Inner projections for two particles on a 3-sphere, with Rydberg-dressed repulsion

Two spin-½ fermions on the surface of a 3-sphere in ℝ⁴ have H = −½(∇₁² + ∇₂²) + V, with V = 30/(1 + r⁶) along the chord r, for unit radius. E is the lowest level of symmetry ¹D°, whose states are functions of r times (x₁y₂ − x₂y₁)(z₁ − z₂) + (x₁z₂ − x₂z₁)(y₁ − y₂).

Bounds are rounded outwards (lower ones down, upper ones up). Gaps come from the printed numbers.

Write the state as f(r) times the free state with orbital momenta 1 and 2. On f, H = 11/2 + K + V, and means ⟨…⟩ have the weight r⁶(4 − r²)^(3/2) on [0, 2]. Here Krᵏ = ¼k(k + 10) rᵏ − k(k + 5) rᵏ⁻², so Kr² = −14 + 6r² and Kr³ = −24r + (39/4)r³. Its levels are 0, 6, 14, … ⟨Krᵏ⟩ = 0 and ⟨r⟩ = μ = (16384/3465)/π ≈ 1.505105 give ⟨r²⟩ = 7/3, ⟨r³⟩ = (32/13)μ, ⟨r⁴⟩ = 6, ⟨r⁵⟩ = (256/39)μ, ⟨r⁶⟩ = 33/2, ⟨r⁷⟩ = (4096/221)μ, ⟨r⁸⟩ = 143/3, ⟨r⁹⟩ = (229376/4199)μ, ⟨r¹⁰⟩ = 143, ⟨r¹¹⟩ = (2097152/12597)μ and ⟨r¹²⟩ = 442.

Schwarz's inequality gives V ≥ |g⟩⟨g|/⟨g²/V⟩ for any g. Choosing g = (K − ε)f makes this weaker repulsion solvable: it lifts as many of K's levels above ε as the quadratic form G = ⟨fg⟩ + ⟨g²/V⟩ has negative directions. Try f = 1, with Kf = 0 and 1/V = (1 + r⁶)/30:
⟨(1 + r⁶)f²⟩ = ⟨1 + r⁶⟩ = 1 + 33/2 = 35/2.
So G = (7/12)ε² − ε, negative from 0 to 1.714. Hence E − 11/2 ≥ 1.714.

At ε = 2.501, one level must be lifted:
f = 1 − 2.7r² + 0.48r³
g = 35.299 − 11.52r − 9.4473r² + 3.47952r³
⟨fg⟩ ≈ ⟨35.299 − 11.52r − 104.7546r² + 51.52704r³ + 19.97811r⁴ − 13.929408r⁵ + 1.6701696r⁶⟩ ≈ −25.7574
⟨g²/V⟩ ≈ ⟨41.53398 − 27.109632r − 17.808336r² + 15.443765r³ + 0.30277788r⁴ − 2.1914713r⁵ + 41.937549r⁶ − 27.109632r⁷ − 17.808336r⁸ + 15.443765r⁹ + 0.30277788r¹⁰ − 2.1914713r¹¹ + 0.40356865r¹²⟩ ≈ 25.7477.
G ≈ −0.0097 < 0, so E − 11/2 ≥ 2.501. Bazley's projection on 1, 2, 4, 8 and 16 of K's eigenfunctions gives 1.714, 2.471, 2.5068, 2.512568 and 2.512608767.

Building f from the first n of 1, r², r³, …, with Rayleigh–Ritz in the same, encloses E − 11/2. Gaps are relative to V's shift of this level, about 2.51.
n | lower | upper | gap | time
2 | 2.471 | 2.519 | 1.9% | 10 ms
3 | 2.501 | 2.518 | 0.68% | 0.18 s
4 | 2.5088 | 2.5131 | 0.17% | 0.10 s
6 | 2.51226 | 2.51265 | 0.016% | 20 ms
8 | 2.512577 | 2.512612 | 0.0014% | 40 ms
12 | 2.51260850 | 2.51260879 | 1.2×10⁻⁵% | 70 ms
16 | 2.5126087679 | 2.5126087709 | 1.2×10⁻⁷% | 0.12 s
So 8.0126087679 ≤ E ≤ 8.0126087709.